Barta's bound for the Heisenberg model on a 10-site fragment of the simple cubic lattice

For 10 spins 1/2, H = Σ Sᵢ·Sⱼ over 14 bonds: 1–3, 1–6, 2–3, 2–8, 3–4, 3–9, 4–10, 5–6, 5–8, 6–7, 6–9, 7–10, 8–9, 9–10. Bound the lowest energy E with total Sᶻ = 1, and the step from E to the lowest energy with Sᶻ = 2.

Bounds are rounded outwards (lower ones down, upper ones up) unless marked “about”. Errors and the step's range come from the printed bounds.

Rotating the sublattice {3,6,8,10} by π about z (Marshall) makes every exchange element −1/2, so E ≥ min Hψ/ψ for any ψ > 0 on the 210 configurations with 4 spins down. By Lieb–Mattis the ground state has spin (6 − 4)/2 = 1, so E is its energy. If a counts antiparallel bonds, ψ = 1 has Hψ/ψ = 3.5 − a. As a is at most 14 and averages 14×2×4×6/(10×9) = 112/15, −10.5 ≤ E ≤ −3.966.

Take ψ = tᵃ with t = 1.29. Exchanging an antiparallel bond's spins adds −½t^(the change in a) to the diagonal energy. The worst configuration at each a:
a | configurations | down spins of the worst | Hψ/ψ
14 | 1 | {3,6,8,10} | −3.5 − ½(4t⁻³ + 6t⁻⁴ + 2t⁻⁵ + 2t⁻⁶) ≥ −6.012
11 | 4 | {3,4,6,8} | −2 − ½(t³ + 4t⁻² + 3t⁻³ + 3t⁻⁴) ≥ −5.516
10 | 18 | {1,3,8,10} | −1.5 − ½(t⁴ + 2t⁻¹ + 3t⁻² + 4t⁻³) ≥ −5.493
9 | 32 | {3,6,8,9} | −1 − ½(t⁵ + 2 + 2t⁻¹ + 4t⁻²) ≥ −5.764
8 | 44 | {3,8,9,10} | −0.5 − ½(t⁶ + 2t + 1 + 2t⁻¹ + 2t⁻²) ≥ −5.971
7 | 52 | {1,3,8,9} | −½(t³ + 3t² + t + 1 + t⁻¹) ≥ −5.103
6 | 33 | {1,3,6,9} | 0.5 − ½(2t³ + 4t²) ≥ −4.975
5 | 24 | {2,3,8,9} | 1 − ½(t⁴ + 2t³ + 2t²) ≥ −4.196
4 | 2 | {1,2,3,4} | 1.5 − ½(t⁶ + t⁴ + 2t³) ≥ −4.336
So E ≥ −6.012. Raising t worsens the row a = 8, and lowering it a = 14. Numerically, those values of a hold 10% and 35% of the true state's weight.

For comparison, H is the sum of the stars of 3 and 4 bonds around {3,6,8,10}, with the minima −(3 + 2)/4 and −(4 + 2)/4, so E ≥ −2×1.25 − 2×1.5 = −5.5.

The eigenvector certifies −5.25240 ≤ E ≤ −5.25239. Barta's and Rayleigh's bounds, each optimized, with parameters counted after symmetry and errors relative to that upper end:
  tᵃ (1 parameter): −5.995 (14%) and −4.999 (4.8%)
  a factor per bond and site (9 parameters): −5.502 (4.8%) and −5.167 (1.6%)
  + pairs at distance 2 (16 parameters): −5.426 (3.3%) and −5.206 (0.88%)
  + all pairs (16 parameters): −5.426 (3.3%) and −5.206 (0.88%)
Rayleigh's best t is about 1.443, and at its unrounded value Barta's bound is about −8.2.

With 3 spins down, such functions give [−4.177, −3.989]. So by them alone the step lies between −4.177 + 5.206 = 1.029 and −3.989 + 5.426 = 1.437. That sector's eigenvector certifies [−4.00038, −4.00037], and the two eigenvectors narrow the difference to [1.25201, 1.25203].